Young-diagram inequalities for the SU(3) cross-coupled ladder

For each n ∈ ℤ, the sites aₙ and bₙ have three states (colours), P swaps two sites, and

H = Σₙ [2 [P(aₙ, aₙ₊₁) + P(bₙ, bₙ₊₁)] + 3 P(aₙ, bₙ) + P(aₙ, bₙ₊₁) + P(bₙ, aₙ₊₁)].

Bound the ground-state energy per cell, e, in exact rationals.

Bounds and percentage ranges are rounded outwards (lower ends down, upper ends up), but values after ≈ are rounded to the nearest. The gap and percentages come from the printed bounds.

Averaged over n, let x = ⟨P(aₙ, aₙ₊₁) + P(bₙ, bₙ₊₁)⟩/2, y = ⟨P(aₙ, bₙ)⟩ and z = ⟨P(aₙ, bₙ₊₁) + P(bₙ, aₙ₊₁)⟩/2, so that e = 4x + 3y + 2z. A block here is two groups of sites, with one coupling inside each and one between them. The sum P(A) of all swaps in a group equals Σ(column − row) over the boxes of its Young diagram, which has at most three rows and is written by row lengths. The swaps across are P(A; B) = P(A ∪ B) − P(A) − P(B), and α⊗β → γ gives the diagrams of A, B and A ∪ B. A block's lowest level, averaged over its images under the lattice's symmetries, is a linear inequality on the means, and a linear program combines these.

Single bonds give x ≥ −1, y ≥ −1 and z ≥ −1, so e ≥ −4 − 3 − 2 = −9. Such blocks of three gain nothing in x, y and z alone.

Blocks of four sites:
- P(a₁, b₂; b₁, a₂) is least for [11]⊗[2] → [211], at −2 + 1 − 1 = −2, tied with [2]⊗[11] → [211] and [2]⊗[2] → [22], so x + y ≥ −1 (the last optimum had −2).
- P(a₁, b₁, a₂, b₂) is least in [211], at −1 − 2 + 1 = −2, so x + y + z ≥ −1 (was −3).
Then e = x + (x + y) + 2(x + y + z) ≥ −1 − 1 − 2 = −4. An optimal point is x = −1, y = 0, z = 0.

Blocks of five sites:
- 2P(a₁, b₁, a₃; a₂, b₂) + P(a₂, b₂) is least for [21]⊗[2] → [221], at 2(−2 − 0 − 1) + 1 = −5, tied with [3]⊗[11] → [311], so 6x + y + 6z ≥ −5 (was −6).
Then e = 2(x + y) + (4/5)(x + y + z) + (1/5)(6x + y + 6z) ≥ −2 − 4/5 − 1 = −19/5 = −3.8. An optimal point is x = −4/5, y = −1/5, z = 0.

Blocks of six sites:
- P(a₁, b₁, a₃, b₃; a₂, b₂) + P(a₂, b₂) is least for [22]⊗[2] → [222], at (−3 − 0 − 1) + 1 = −3, tied with [4]⊗[11] → [411], so 4x + y + 4z ≥ −3 (was −17/5).
Then e = 2(x + y) + (2/3)(x + y + z) + (1/3)(4x + y + 4z) ≥ −2 − 2/3 − 1 = −11/3 ≈ −3.6667. An optimal point is x = −2/3, y = −1/3, z = 0.

Bring in the uncoupled p = ⟨P(aₙ, bₙ₊₂) + P(bₙ, aₙ₊₂)⟩/2 and q = ⟨P(aₙ, aₙ₊₂) + P(bₙ, bₙ₊₂)⟩/2, which must cancel in the end:
- 4P(a₁, b₁, a₃, b₃; a₂, b₂) + P(a₁, b₁, a₃, b₃) + 7P(a₂, b₂) is least for [211]⊗[11] → [222], at 4(−3 + 2 + 1) + (−2) + 7×(−1) = −9, tied with [22]⊗[2] → [222], [31]⊗[11] → [321] and [4]⊗[11] → [411], so 16x + 9y + 16z + 2p + 2q ≥ −9.
- 2P(a₁, a₃; a₂) − P(a₁, a₃) is least for [11]⊗[1] → [111], at 2(−3 + 1) − (−1) = −3, tied with [2]⊗[1] → [21], so 4x − q ≥ −3.
- −2P(a₁, b₁; a₃) + P(a₁, b₁) is least for [11]⊗[1] → [21], at −2(0 + 1) + (−1) = −3, tied with [2]⊗[1] → [3], so y − 2p − 2q ≥ −3.
- P(b₁, a₃) is ±1, so p ≤ 1.
Then e = (16/9)(x + y) + (1/8)(16x + 9y + 16z + 2p + 2q) + (1/18)(4x − q) + (7/72)(y − 2p − 2q) − (1/18)p ≥ −16/9 − 9/8 − 1/6 − 7/24 − 1/18 = −41/12 ≈ −3.4167. An optimal point is x = −2/3, y = −1/3, z = 1/8, p = 1, q = 1/3.

All two-group blocks of up to six among seven consecutive sites (ordered a₁, b₁, a₂, …), with 7 unknowns, stay at −41/12. The uncoupled p and q were picked with hindsight, by trying subsets of the means in this program's certificate.

From above, take products of antisymmetrized blocks. A swap is −1 inside one, and between blocks its mean is the chance of equal colours. Periods of 1, 2, 3 and 4 cells were searched.
- Single sites, repeated every two cells: give colour 1 to a₁, b₂, colour 2 to b₁ and colour 3 to a₂. Then x = 0, y = 0 and z = (2×0 + 2×1)/4 = 1/2, so e ≤ 1.
- Pairs, repeated every two cells: antisymmetrize a₁b₁ in colours {1, 2} and a₂b₂ in colours {1, 3}. Then x = 1/4, y = −1 and z = 1/4, so e ≤ −3/2 = −1.5.
- Up to three sites, repeated every three cells: antisymmetrize a₁b₁a₂ in a singlet and b₂a₃b₃ in a singlet. Then x = (−2×1 + 4×1/3)/6 = −1/9, y = (−2×1 + 1/3)/3 = −5/9 and z = (−2×1 + 4×1/3)/6 = −1/9, so e ≤ −7/3 ≈ −2.3333.

Numerically, weighted clusters of 9 sites certify e ≥ −2.750 (2 s), and a matrix-product state of bond dimension 32 certifies e ≤ −2.602 (3 s). The gap between the rational bounds −41/12 and −7/3 is 1.08, about 19% of the best upper bound's depth below the infinite-temperature energy of 3. By the numerical bounds, the rational lower bound's own error is 61 to 76% of that gap.

The matrix-product state has x = 0.016, y = −0.970, z = 0.122, p = 0.264 and q = 0.267 (uncertified). Its excess over −41/12 is the sum of each inequality's slack times its multiplier:

inequality | slack | multiplier | product
x + y ≥ −1 | 0.046 | 16/9 | 0.082
16x + 9y + 16z + 2p + 2q ≥ −9 | 3.540 | 1/8 | 0.443
4x − q ≥ −3 | 2.797 | 1/18 | 0.155
y − 2p − 2q ≥ −3 | 0.968 | 7/72 | 0.094
p ≤ 1 | 0.736 | 1/18 | 0.041

These products, from the rounded means, add up to 0.815.

With coupling J on the z bonds, e = 4x + 3y + 2Jz. Keep to coupled pairs. Other blocks then matter too:
- P(a₁, a₂; b₁, b₂) is least for [11]⊗[2] → [211], at −2 + 1 − 1 = −2, tied with [2]⊗[11] → [211] and [2]⊗[2] → [22], so y + z ≥ −1.

J | optimal x, y, z | e ≥
0 to 2/3 | −1, 0, 1/4 | −4 + (1/2)J
2/3 to 2 | −2/3, −1/3, 0 | −11/3
2 to 3 | 0, −1/3, −2/3 | −1 − (4/3)J
3 to 12 | 1/4, 0, −1 | 1 − 2J